XY chain of four spins with a mode that stretches one bond and shortens another

With Pauli matrices X, Y, Z, and no cut-off on the quanta, whose energy is the unit,
H = h + a†a + gV(a + a†), g = 0.3,
h = 0.25(X₁ + X₂ + X₃ + X₄) − 0.25(X₁X₂ + Y₁Y₂ + X₂X₃ + Y₂Y₃ + X₃X₄ + Y₃Y₄),
V = −X₁X₂ − Y₁Y₂ + X₃X₄ + Y₃Y₄.
Enclose the lowest energy E.

Bounds are rounded outwards (lower ones down, upper ones up). Gaps come from the printed numbers.

h has the lowest level −1.8641. With |A|² = A†A, dropping |a + gV|² leaves h − 0.09V² ≥ −2.039, where
V² = 4 − 2(Z₁Z₂ + Z₃Z₄) − 2(X₁X₂X₃X₄ + X₁X₂Y₃Y₄ + Y₁Y₂X₃X₄ + Y₁Y₂Y₃Y₄).
The bound ignores the commutators
C = [h, V] = −0.5i(Y₁Z₂ + Z₁Y₂ − Y₃Z₄ − Z₃Y₄) − 0.5i(X₁Z₂Y₃ − Y₁Z₂X₃ + X₂Z₃Y₄ − Y₂Z₃X₄),
D = [V, C] = −X₁ − X₂ − X₃ − X₄ + 2(X₂X₃ + Y₂Y₃) + 2(X₁Z₂Z₃X₄ + Y₁Z₂Z₃Y₄),
C†C = 2 − 0.5(X₂ + X₃) + 0.5(X₁X₂ − Z₁Z₃ − Z₂Z₄ + X₃X₄) − 0.5(X₁X₂X₃ + Y₁X₂Y₃ + X₁Z₂Z₄ + Z₁Z₃X₄ + X₂X₃X₄ + Y₂X₃Y₄) − 0.5(X₁X₂X₃X₄ + X₁Y₂X₃Y₄ + Y₁X₂Y₃X₄ + Y₁Y₂Y₃Y₄ + Y₁Z₂Y₃Z₄ + Y₁Z₂Z₃Y₄ + Z₁Y₂Y₃Z₄ + Z₁Y₂Z₃Y₄).

Eigenstates have ⟨[H, Va]⟩ = ⟨(C − V)a − gV²⟩ = 0. Adding cg times this and its adjoint turns the square into |a + g(1 − c)V − gcC|², and leaves h − g²[(1 + c²)V² − c(1 − c)D + c²C†C]. Its lowest level, a lower bound on E for any c, is at least −1.984 at c = 0.15, −1.977 at 0.2, −1.975 at 0.25, −1.979 at 0.3 and −2.002 at 0.4 (near the best of eleven values tried, 10 ms in all). For c = 0.25 the operator is
h − 0.095625V² + 0.016875D − 0.005625C†C = −0.39375 + 0.233125(X₁ + X₄) + 0.2359375(X₂ + X₃) − 0.2528125(X₁X₂ + X₃X₄) − 0.25(Y₁Y₂ + Y₃Y₄) + 0.19125(Z₁Z₂ + Z₃Z₄) + 0.0028125(Z₁Z₃ + Z₂Z₄) − 0.21625(X₂X₃ + Y₂Y₃) + 0.0028125(X₁X₂X₃ + Y₁X₂Y₃ + X₁Z₂Z₄ + Z₁Z₃X₄ + X₂X₃X₄ + Y₂X₃Y₄) + 0.1940625(X₁X₂X₃X₄ + Y₁Y₂Y₃Y₄) + 0.19125(X₁X₂Y₃Y₄ + Y₁Y₂X₃X₄) + 0.0028125(X₁Y₂X₃Y₄ + Y₁X₂Y₃X₄ + Y₁Z₂Y₃Z₄ + Z₁Y₂Y₃Z₄ + Z₁Y₂Z₃Y₄) + 0.03375X₁Z₂Z₃X₄ + 0.0365625Y₁Z₂Z₃Y₄.

The adiabatic bound works with the coordinate q = (a + a†)/2 instead. The zero-point energy of an oscillator of frequency κ gives a†a ≥ (1 − κ²)q² − (1 − κ)/2, and what is left can be minimized at each q. The lowest level of h + 0.6qV is concave in q, so it lies above its chords, and its slope is at most 2.4 in size. At q = 0, ±0.2, …, ±1.4 it is at least −1.865, −1.881, −1.929, −2.009, −2.16, −2.599, −3.051, −3.511. With κ = 0.4 the worst piece is −1.865 − 0.08q + 0.84q² − 0.3, at q ≈ 0.048, so E ≥ −2.167. A finer and wider grid gives −2.165 at κ = 0.4, and a coherent state at q = 0 gives E ≤ −1.864.

Ritz gives −1.9262 with 1 quantum, −1.93310 with 2 and −1.9338379 with 4. From below, E ≥ x if every 16×16 pivot Fₙ = h + n − x − (n + 1)g²VFₙ₊₁⁻¹V is positive, where a completed square shows Fₙ ≥ n/2 for large n. With that and Ritz at 17 quanta, E is in [−1.9338414, −1.9338413] (50 ms). Relative to the shift from h's level (≈ 0.0697) the gaps are 151% (square), 59% (commutator) and 332% (adiabatic).

uncertified means | h | V² | D | C†C
lowest level at c = 0 | −1.85 | 2.14 | 5.92 | 4.12
at c = 0.25 | −1.85 | 2.08 | 5.84 | 4.14
Ritz state, with ⟨a†a⟩ ≈ 0.038 | −1.81 | 1.98 | 5.38 | 4.25

As g varies, with the lower bounds on the left:
g | square | commutator (c) | adiabatic (κ) | E | coherent state
0.075 | −1.874 | −1.871 (0.25) | −1.880 (0.97) | [−1.868, −1.867] | −1.864
0.15 | −1.905 | −1.890 (0.25) | −1.925 (0.88) | [−1.880, −1.879] | −1.864
0.225 | −1.958 | −1.924 (0.25) | −2.015 (0.7) | [−1.901, −1.900] | −1.864
0.3 | −2.039 | −1.975 (0.25) | −2.165 (0.4) | [−1.934, −1.933] | −1.864
0.45 | −3.395 | −3.377 (0.05) | −3.808 (0.1) | [−3.332, −3.331] | −3.325
0.6 | −5.853 | −5.841 (0.03) | −6.301 (0.05) | [−5.813, −5.812] | −5.810